Bounds from concavity in the t–J model on a chain with four-rings and three sites per cell at n = 2/3

Spin-½ electrons move on an infinite one-dimensional lattice with sites A, B and C in each cell, and the operators c are projected so that no site is doubly occupied. Each cell's bonds, with the far end's cell offset in brackets, are of four types:
  α: A–C
  β: B–C
  γ: A–B(1), B–A(1)
  δ: B–B(1)
Coordination numbers are 3 for A, 5 for B, and 2 for C.

  H = Σ_bonds [−t T_ij + J(S_i·S_j − (1/4) n_i n_j)],

with T_ij = Σ_σ (c†_iσ c_jσ + h.c.), n_i = n_i↑ + n_i↓ and S_i the spin at i. Here t = 1 and J = 1. There are n = 2/3 electrons per site, or 2 per cell, and e is the ground-state energy per site. What do energy bounds at other values of J prove about w = ⟨∂H/∂J⟩ per site, in any ground state at J = 1?

Bounds on e and w are rounded outwards (lower ones down, upper ones up). Gaps come from the printed numbers.

Here w = (1/3)⟨S_i·S_j on α bonds⟩ − (1/12)⟨n_i n_j on α bonds⟩ + (1/3)⟨S_i·S_j on β bonds⟩ − (1/12)⟨n_i n_j on β bonds⟩ + (2/3)⟨S_i·S_j on γ bonds⟩ − (1/6)⟨n_i n_j on γ bonds⟩ + (1/3)⟨S_i·S_j on δ bonds⟩ − (1/12)⟨n_i n_j on δ bonds⟩, averaged over equivalent terms. The ground state at J = 1 is a trial state at any other J, so e(J) ≤ e(1) + (J − 1)w. A lower bound at a larger J therefore limits w from below, and one at a smaller J from above.

Lower bounds come from Anderson's argument. In a symmetry-averaged state equivalent terms have equal means, so one cell of H − μ Σ n_i has the same mean as any cluster operator h with the same total coefficient for each type of term. That mean is at least the lowest level of h over all particle numbers. The coefficients are optimized on the sites B0 A1 B1 C1 B2, and then on A0 B0 A1 B1 C1 A2 B2 C2 A3 B3, there with T_ij and S_i·S_j allowed on further pairs, in 7 s a point. Sites are named by position, so B1 is site B of cell 1. Upper bounds are from matrix-product states of bond dimension up to 56. The gap between the two is given relative to the energy that the upper bound gains over uncorrelated sites, filled at random.

At J = 1, with sites numbered from 1 as listed, the coefficients on five sites, at μ = 0.07, round to
  h = −T_24 − T_34 − 2(T_12 + T_25)/2 − (T_13 + T_35)/2 + S_2·S_4 + S_3·S_4 + 2(S_1·S_2 + S_2·S_5)/2 + (S_1·S_3 + S_3·S_5)/2 − 0.25 n_2 n_4 − 0.25 n_3 n_4 − 0.5(n_1 n_2 + n_2 n_5)/2 − 0.25(n_1 n_3 + n_3 n_5)/2 − 0.07 n_2 − 0.33(n_1 + n_5)/2 + 0.26 n_3 − 0.07 n_4.
With 0, 1, 2, … electrons the lowest levels are about 0.00, −2.15, −3.675, −3.675, −3.679, −3.58. The proved minimum gives e ≥ [−3.6791 + 0.07 × 2]/3 ≥ −1.180.

At J = 2, the coefficients on five sites, at μ = −1.49, round to
  h = −T_24 − T_34 − 2(T_12 + T_25)/2 − (T_13 + T_35)/2 + 2 S_2·S_4 + 2 S_3·S_4 + 4(S_1·S_2 + S_2·S_5)/2 + 2(S_1·S_3 + S_3·S_5)/2 − 0.5 n_2 n_4 − 0.5 n_3 n_4 − (n_1 n_2 + n_2 n_5)/2 − 0.5(n_1 n_3 + n_3 n_5)/2 + 1.49 n_2 + 0.86(n_1 + n_5)/2 + 0.63 n_3 + 1.49 n_4.
The levels are about 0.00, −1.14, −2.263, −1.86, −2.227, −2.266. The proved minimum gives e ≥ [−2.2661 − 1.49 × 2]/3 ≥ −1.749.

The table's other lower bounds, including all those on 10 sites, come from separate certificates that are not shown. Unless stated otherwise, what follows uses the better lower bound in each row.
J | lower bound, 5 sites | lower bound, 10 sites | upper bound | uncorrelated sites | gap
0 | −0.844 | −0.747 | – | – | –
0.25 | −0.909 | −0.815 | – | – | –
0.5 | −0.984 | −0.893 | −0.866 | −0.093 | 3.5%
0.75 | −1.073 | −0.979 | – | – | –
1 | −1.180 | −1.070 | −1.039 | −0.185 | 3.6%
1.5 | −1.451 | −1.278 | – | – | –
2 | −1.749 | −1.538 | −1.444 | −0.370 | 8.8%
3 | −2.398 | −2.143 | – | – | –
4 | −3.107 | −2.781 | – | – | –

The chords from J = 1 are:
  to 0: w ≤ (−1.039 + 0.747) ≤ −0.292
  to 0.25: w ≤ (−1.039 + 0.815)/0.75 ≤ −0.298
  to 0.5: w ≤ (−1.039 + 0.893)/0.5 ≤ −0.292
  to 0.75: w ≤ (−1.039 + 0.979)/0.25 ≤ −0.240
  to 1.5: w ≥ (−1.278 + 1.039)/0.5 ≥ −0.478
  to 2: w ≥ (−1.538 + 1.039) ≥ −0.499
  to 3: w ≥ (−2.143 + 1.039)/2 ≥ −0.552
  to 4: w ≥ (−2.781 + 1.039)/3 ≥ −0.581
So −0.478 ≤ w ≤ −0.298, from J = 1.5 and 0.25. The trial state has −0.363 (uncertified). With five sites the range is −0.680 to −0.195. The short chord to 0.75 is not the best, and over so small a step the gap 0.031 amounts to 0.12 in w.

At J = 0.5 the best chords go to 1 and 0: w ≥ (−1.070 + 0.866)/0.5 ≥ −0.408 and w ≤ (−0.866 + 0.747)/0.5 ≤ −0.238, against −0.330 in the trial state.
At J = 2 the best chords go to 4 and 1: w ≥ (−2.781 + 1.444)/2 ≥ −0.669 and w ≤ (−1.444 + 1.070) ≤ −0.374, against −0.517 in the trial state.
These two ranges overlap, so they do not prove that w changes at all. Concavity also fills in the table: e(1.25) is at least the average of −1.070 and −1.278, so at least −1.174, and at most −1.039 + 0.25 × (−0.298) ≤ −1.113.